Quantum free energy of an octic well at T = 1/2

With ħ and Boltzmann's constant 1, H = p²/2 + V on the whole line, and V = (1/2)x⁸ + x⁴. Bound F = −T ln Z, where Z = tr e^(−H/T).

Bounds are rounded outwards (lower ones down, upper ones up), and the gaps between them come from the printed numbers, unless stated otherwise.

Take a Gaussian state centred at 0 with variances 1/5 in x and 9/7 in p. By Wick, ⟨x⁸⟩ = 21/125 and ⟨x⁴⟩ = 3/25, so ⟨H⟩ = 9/14 + 21/250 + 3/25 = 741/875. The variances' product is (n + ½)² = 9/35, and that Bose occupation n gives the entropy S = (n + 1)ln(n + 1) − n ln n ≈ 0.0422. Any state has ⟨H⟩ − TS ≥ F (Gibbs–Bogoliubov), so F ≤ 0.8258.

Oscillator states |n⟩ of frequency 5/2 have ⟨H⟩ = (7/125)n⁴ + (14/125)n³ + (13/25)n² + (857/500)n + 829/1000, whose lowest values are 0.829, 3.231, 8.129, 18.211, 37.509. By Peierls's inequality their Boltzmann factors sum to at most Z, so all those with n ≤ 39 together give F ≤ 0.8250.

From below, V = (116/125)x² − 124/625 + P with P = ((1/2)x⁴ + (2/5)x² + 31/25)(x² − 2/5)² ≥ 0. Dropping P lowers every level, and leaves a harmonic well with floor −124/625 and ω² = 232/125. The floor plus T ln(2 sinh(ω/2T)), about −0.19840 + 0.64727, gives F ≥ 0.4488.

Golden–Thompson, tr e^(A+B) ≤ tr e^A e^B, puts F above its classical value: Z ≤ √(T/2π) ∫e^(−V/T). The first factor is 0.2821, and interval arithmetic puts the integral at most 1.4512, so F ≥ 0.4465. Keeping ω²x²/2 with the kinetic energy, for ω = 5/3, Mehler's kernel gives Z ≤ √(ω/(2π sinh(ω/T))) ∫exp((κx² − V)/T) with κ = ω²/2 − Tω tanh(ω/2T) ≈ 0.6130. The first factor is 0.137658, and with κ unrounded the integral is at most 1.94795, so F ≥ 0.6581.

Jensen's inequality for paths about their centroid (Feynman–Hibbs) smears V with variance 1/(12T) = 1/6 into (1/2)x⁸ + (7/3)x⁶ + (47/12)x⁴ + (71/36)x² + 107/864. The same formula then bounds Z from below, with an integral of at least 0.5745, so F ≤ 0.9099. Binding paths to their centroid with frequency ω = 5/2 (Feynman–Kleinert) cuts the variance to v = (T/ω²)(u coth u − 1) ≈ 0.12271, where u = ω/2T, and adds T ln(sinh u/u) − ω²v/2 ≈ 0.0584. The potential is then about 0.5x⁸ + 1.718x⁶ + 2.581x⁴ + 1.124x² + 0.1155. Unrounded, it gives an integral of at least 0.7015, so F ≤ 0.8101.

Another split, picked for its gap in a larger basis, is V = (732/125)x² − 2844/625 + P with P = ((1/2)x⁴ + (6/5)x² + 79/25)(x² − 6/5)². Now keep P, and let Π project on the harmonic well's lowest states. The levels of ΠHΠ bound F from above. Replacing P by the smaller PΠ(ΠPΠ)⁻¹ΠP (Bazley–Fox) bounds it from below, and changes only finitely many harmonic levels, so the rest sum exactly. Gaps are relative to the estimated mean energy above V's minimum, Δ ≈ 0.807.
states | F ≥ | F ≤ | gap/Δ | time
2 | 0.697 | 0.937 | 30% | <0.01 s
4 | 0.746 | 0.787 | 5.1% | <0.01 s
6 | 0.7681 | 0.7764 | 1.0% | <0.01 s
8 | 0.7683 | 0.7718 | 0.43% | <0.01 s
12 | 0.76947 | 0.76985 | 0.047% | <0.01 s
16 | 0.769525 | 0.769570 | 0.0056% | <0.01 s
24 | 0.7695477 | 0.7695506 | 0.00036% | <0.01 s
With 12 states the first levels lie in [0.7767, 0.7771], [2.890, 2.892], [5.96, 5.98], [9.79, 9.83], [14.18, 14.42]. With the first split, 12 states would leave an unrounded gap of 2.2% of Δ.

These are the bounds on F over a range of temperatures, with each simple method's parameters chosen anew.
T | harmonic: F ≥ | classical: F ≥ | Mehler: F ≥ | 24 states | Gaussian: F ≤ | Peierls: F ≤ | Hibbs: F ≤ | Kleinert: F ≤
2 | −0.699 | −0.160 | −0.039 | [0.055, 0.056] | 0.266 | 0.197 | 0.074 | 0.069
1 | 0.216 | 0.402 | 0.559 | [0.657, 0.658] | 0.748 | 0.738 | 0.703 | 0.684
1/2 | 0.448 | 0.446 | 0.658 | [0.769, 0.770] | 0.826 | 0.825 | 0.910 | 0.811
1/4 | 0.481 | 0.348 | 0.638 | [0.776, 0.777] | 0.830 | 0.829 | 1.706 | 0.827
1/8 | 0.482 | 0.237 | 0.602 | [0.776, 0.777] | 0.830 | 0.829 | 12.270 | 0.829